Ising model on the triangular lattice, with J₁, J₃, J₄, J₅ and J₆

The infinite triangular lattice consists of the integer points (x, y), with metric R² = x² + xy + y². Each site has a spin σ = ±1, and H = Σ J σᵢσⱼ, counting each pair once, with couplings labelled by symmetry class.

class | R² | example | pairs per site
1 | 1 | (0,0) to (1,0) | 3
3 | 4 | (0,0) to (2,0) | 3
4 | 7 | (0,0) to (2,1) | 6
5 | 9 | (0,0) to (3,0) | 3
6 | 12 | (0,0) to (2,2) | 3

Bound the ground-state energy per site, E₀, for (J₁, J₃, J₄, J₅, J₆) = (6, −2, −1, 1, 1), (−4, 1, 1, 1, −1), (−5, −1, −1, 3, 4) and (5, −1, 1, 1, 1).

With spatial averages C = ⟨σᵢσⱼ⟩, the energy per site is E = 3J₁C₁ + 3J₃C₃ + 6J₄C₄ + 3J₅C₅ + 3J₆C₆. An inequality that holds in every state of a small cluster can be averaged over all the cluster's symmetry images. That makes it a linear constraint on these moments in any configuration, periodic or not. Below, a, b, c, … are the values on a cluster's sites, in order, and brackets give the classes of their pairs. Each step adds a constraint that the last optimum violates, and minimizes E again. The steps were picked from a wider search, with the final certificate known.

For (6, −2, −1, 1, 1), E = 18C₁ − 6C₃ − 6C₄ + 3C₅ + 3C₆. Term by term, E ≥ −36 at the moments (C₁, C₃, C₄, C₅, C₆) = (−1, 1, 1, −1, −1).
On the equilateral triangle a (0,0), b (1,0), c (0,1) [all pairs in class 1], ⟨(a+b+c)²⟩ = 3 + 6C₁ ≥ 1, as the sum is odd, so L₁ = 1 + 3C₁ ≥ 0. It was −2 at the last optimum; now linear programming gives E ≥ −24 at (−1/3, 1, 1, −1, −1).
On the triangle a (−2,0), b (0,0), c (0,2) [ab, bc in class 3; ac in 6], (a−b+c)² ≥ 1 gives L₂ = 1 − 2C₃ + C₆ ≥ 0. It was −2; now E ≥ −18 at (−1/3, 1, 1, −1, 1).
On (0,0), (3,0), (0,2) [ac in 3; bc in 4; ab in 5], (a+b−c)² ≥ 1 gives L₃ = 1 − C₃ − C₄ + C₅ ≥ 0. It was −2; now E ≥ −15 at (−1/3, 0, 1, 0, −1).
On (1,−2), (3,0), (0,1) [ac, bc in 4; ab in 6], (a+b−c)² ≥ 1 gives L₄ = 1 − 2C₄ + C₆ ≥ 0. It was −2; now E ≥ −12 at (−1/3, 1, 1, 1, 1).
On a (0,−1), b (1,0), c (2,0), d (0,1), e (1,1) [bc, bd, be, ce, de in 1; ab, cd in a further class 2, with R² = 3; ad in 3; ac, ae in 4], ⟨(b+c+d+e−a)²⟩ = 5 + 10C₁ − 2C₃ − 4C₄ ≥ 1, so L₅ = 2 + 5C₁ − C₃ − 2C₄ ≥ 0. It was −8/3, but (−1/3, 1/9, 1/9, −7/9, −7/9) still reaches −12.
On (0,0), (3,0), (0,3) [all pairs in class 5], (a+b+c)² ≥ 1 gives L₆ = 1 + 3C₅ ≥ 0. It was −4/3; now E ≥ −32/3 at (−1/3, 1/9, 1/9, −1/3, −7/9).
On (2,−2), (−2,0), (0,2) [all pairs in class 6], (a+b+c)² ≥ 1 gives L₇ = 1 + 3C₆ ≥ 0. It was −4/3; now E ≥ −10 at (−1/3, 1/3, 0, −1/3, −1/3).
The certificate is E + 10 = L₁ + (3/2)L₂ + 3L₅ + L₆ + (1/2)L₇, in which no term is negative. From above, a search of periodic cells suggests σ = −1 only where 3x − y ≡ 0, 1, 2, 3 mod 8 (8-site cell). Per cell 16 of 24, 8 of 24, 24 of 48, 16 of 24 and 16 of 24 pairs are antiparallel, which matches the optimum, so E₀ = −10.
Relative to the ordering energy (a uniformly random configuration’s energy minus this one’s), 10, the gap went 260%, 140%, 80%, 50%, 20%, 20%, 6.7%, 0, and dropping one constraint reopens it to 12% (L₁), 20% (L₂), 20% (L₅), 10% (L₆) or 6.7% (L₇). For general couplings the multipliers are J₁ + 5J₄ on L₁, (3J₄ − 3J₃)/2 on L₂, −3J₄ on L₅, J₅ on L₆ and (J₃ − J₄ + 2J₆)/2 on L₇. Varying J₅ alone, the proof holds for J₅ ≥ 0.

For (−4, 1, 1, 1, −1), E = −12C₁ + 3C₃ + 6C₄ + 3C₅ − 3C₆. With L₁ to L₇, E ≥ −25 at (1, −1, −1, −1/3, 1).
On (0,0), (1,0), (2,0) [ab, bc in 1; ac in 3], (a−b+c)² ≥ 1 gives L₈ = 1 − 2C₁ + C₃ ≥ 0. It was −2; now E ≥ −19 at (1, 1, −1, −1/3, 1).
On (0,0), (1,0), (2,2) [ab in 1; bc in 4; ac in 6], (b+c−a)² ≥ 1 gives L₉ = 1 − C₁ + C₄ − C₆ ≥ 0. It was −2; now E ≥ −11 at (2/3, 1/3, −2/3, −1/3, −1/3).
On (0,0), (0,1), (2,1) [ab in 1; bc in 3; ac in 4], (a−b+c)² ≥ 1 gives L₁₀ = 1 − C₁ − C₃ + C₄ ≥ 0. It was −2/3, but (1/3, −1/3, −1, −1/3, −1/3) still reaches −11.
On (3,0), (0,1), (1,3) [all pairs in class 4], (a+b+c)² ≥ 1 gives L₁₁ = 1 + 3C₄ ≥ 0. It was −2; now E ≥ −29/3 at (5/9, 1/9, −1/3, −1/3, 1/9).
On a (0,0), b (1,0), c (0,1), d (1,1), e (2,2) [ab, ac, bc, bd, cd in 1; ad, de in 2; be, ce in 4; ae in 6], ⟨(b+c+e−a−d)²⟩ = 5 − 6C₁ + 4C₄ − 2C₆ ≥ 1, so L₁₂ = 2 − 3C₁ + 2C₄ − C₆ ≥ 0. It was −4/9; now E ≥ −9 at (1/3, −1/3, −1/3, −1/3, 1/3).
The certificate is E + 9 = L₆ + 3L₈ + (3/2)L₉ + (1/2)L₁₁ + (3/2)L₁₂. Take σ = −1 only where x − y ≡ 0, 1, 2, 3 mod 8 (8-site cell). Per cell 8 of 24, 16 of 24, 32 of 48, 16 of 24 and 8 of 24 pairs are antiparallel, which matches the optimum, so E₀ = −9.
Relative to the ordering energy, 9, the gap went 178%, 111%, 22%, 22%, 7.4%, 0, and dropping one constraint reopens it to 22% (L₆), 44% (L₈), 7.4% (L₉), 11% (L₁₁) or 7.4% (L₁₂). The simpler choice of σ = −1 only where y ≡ 0, 1, 2 mod 6 (6-site cell) has moments (5/9, 1/9, −1/3, −1/3, −1/3), so the certificate's nonzero term is L₉ = 4/9, and it lies (3/2)·(4/9) = 2/3 above the lower bound.

For (−5, −1, −1, 3, 4), E = −15C₁ − 3C₃ − 6C₄ + 9C₅ + 12C₆. With L₁ to L₁₂, E ≥ −20 at (2/3, 1/3, 1/3, −1/3, −1/3).
On the sites of L₉, (a−b+c)² ≥ 1 gives L₁₃ = 1 − C₁ − C₄ + C₆ ≥ 0. It was −1/3; now E ≥ −18 at (2/3, 1/3, 0, −1/3, −1/3).
On (0,0), (1,0), (3,0) [ab in 1; bc in 3; ac in 5], (a−b+c)² ≥ 1 gives L₁₄ = 1 − C₁ − C₃ + C₅ ≥ 0. It was −1/3; now E ≥ −49/3 at (5/9, 1/9, 1/9, −1/3, −1/3).
On a (0,0), b (3,0), c (0,1), d (2,1), e (0,3) [ac, bd in 1; cd, ce, de in 3; ad, bc in 4; ab, ae, be in 5], ⟨(a+b−c−d+e)²⟩ = 5 − 4C₁ − 2C₃ − 4C₄ + 6C₅ ≥ 1, so L₁₅ = 2 − 2C₁ − C₃ − 2C₄ + 3C₅ ≥ 0. It was −4/9; now E ≥ −109/7 at (13/21, 5/21, 1/21, −1/7, −1/3).
On (0,0), (1,1), (2,2) [ab, bc in 2; ac in 6], (a−b+c)² ≥ 1 gives 1 + C₆ − 2C₂ ≥ 0. On a (−1,0), b (0,0), c (1,0), d (1,1), e (1,2) [ab, bc, cd, de in 1; bd in 2; ac, ce in 3; ad, be in 4; ae in 6], ⟨(a−b+c−d+e)²⟩ = 5 − 8C₁ + 4C₃ − 4C₄ + 2C₆ + 2C₂ ≥ 1, so 2 − 4C₁ + 2C₃ − 2C₄ + C₆ + C₂ ≥ 0. Adding these two with weights 1 and 2 cancels C₂ and leaves L₁₆ = 5 − 8C₁ + 4C₃ − 4C₄ + 3C₆ ≥ 0. It was −4/21; now E ≥ −77/5 at (3/5, 4/15, 1/15, −2/15, −1/3).
The certificate is E + 77/5 = (31/10)L₇ + (27/5)L₁₄ + (6/5)L₁₅ + (9/10)L₁₆. Take σ = −1 only where 2x − y ≡ 0, 1, 2, 3, 4, 5, 6, 7, 8, 9 mod 20 (20-site cell). Per cell 12 of 60, 24 of 60, 60 of 120, 36 of 60 and 40 of 60 pairs are antiparallel, and the moments are (3/5, 1/5, 0, −1/5, −1/3), so E₀ = −77/5.
Relative to the ordering energy, 77/5, the gap went 30%, 17%, 6.1%, 1.1%, 0, and dropping one constraint reopens it to 23% (L₇), 3.9% (L₁₄), 3.9% (L₁₅) or 1.1% (L₁₆). The simpler choice of σ = −1 only where y ≡ 0, 1, 2, 3 mod 8 (8-site cell) has moments (2/3, 1/3, 0, 0, −1/3), so the certificate's nonzero term is L₁₅ = 1/3, and it lies (6/5)·(1/3) = 2/5 above the lower bound.

For (5, −1, 1, 1, 1), E = 15C₁ − 3C₃ + 6C₄ + 3C₅ + 3C₆. With L₁ to L₁₆, E ≥ −10 at (−1/3, 1/3, −1/3, −1/3, −1/3).
On a (0,−1), b (−1,0), c (2,0), d (1,1), e (0,2) [ab, cd, de in 1; ce in 3; ac, ad, bd, be in 4; ae, bc in 5], ⟨(a+b+c+d+e)²⟩ = 5 + 6C₁ + 2C₃ + 8C₄ + 4C₅ ≥ 1, so L₁₇ = 2 + 3C₁ + C₃ + 4C₄ + 2C₅ ≥ 0. It was −2/3; now E ≥ −9 at (−1/3, 1/3, −1/3, 0, −1/3).
On a (0,−2), b (0,0), c (1,0), d (2,0), e (−2,2) [bc, cd in 1; ab, bd, be in 3; ac, ce in 4; ad, ae, de in 6], ⟨(a−b+c+d+e)²⟩ = 5 − 6C₃ + 4C₄ + 6C₆ ≥ 1, so L₁₈ = 2 − 3C₃ + 2C₄ + 3C₆ ≥ 0. It was −2/3; now E ≥ −44/5 at (−1/3, 7/15, −1/5, −1/3, −1/15).
On a (0,0), b (1,0), c (2,0), d (0,1), e (1,1), f (2,1), g (0,2), k (1,2), l (2,2), add these lines, whose means follow the arrows:
  2(ce + eg) + ab + ad + bd + be + de + ef + ek + fk + fl + kl → 14C₁
  2cg + bk + df − 2(ac + ag + cl + gl) → −4C₃
  af + ak + bl + dl → 4C₄
  3al → 3C₆
  bf + dk − (ae + el) → 0, in class 2
Over 2⁹ states the least sum is −7, so L₁₉ = 7 + 14C₁ − 4C₃ + 4C₄ + 3C₆ ≥ 0. It was −8/15; now E ≥ −42/5 at (−1/3, 1/5, −2/15, −1/3, −1/3).
The certificate is E + 42/5 = (1/5)L₁ + (3/5)L₆ + (1/10)L₇ + (3/5)L₁₇ + (9/10)L₁₉. Take σ = −1 only where 3x − y ≡ 0, 1, 2, 3, 7, 8, 9, 14, 15, 16 mod 20 (20-site cell). Per cell 40 of 60, 24 of 60, 68 of 120, 40 of 60 and 40 of 60 pairs are antiparallel, which matches the optimum, so E₀ = −42/5.
Relative to the ordering energy, 42/5, the gap went 19%, 7.1%, 4.8%, 0, and dropping one constraint reopens it to 0.53% (L₁), 7.1% (L₆), 0.53% (L₇), 7.1% (L₁₇) or 4.8% (L₁₉). As C₃ = 1/5 + (11/15)L₁ − (2/15)L₆ + (1/5)L₇ + (1/5)L₁₇ − (1/5)L₁₉, any configuration within ε of E₀ has 1/5 − (2/9)ε ≤ C₃ ≤ 1/5 + (11/3)ε.

The searches whose results were kept took 1 s.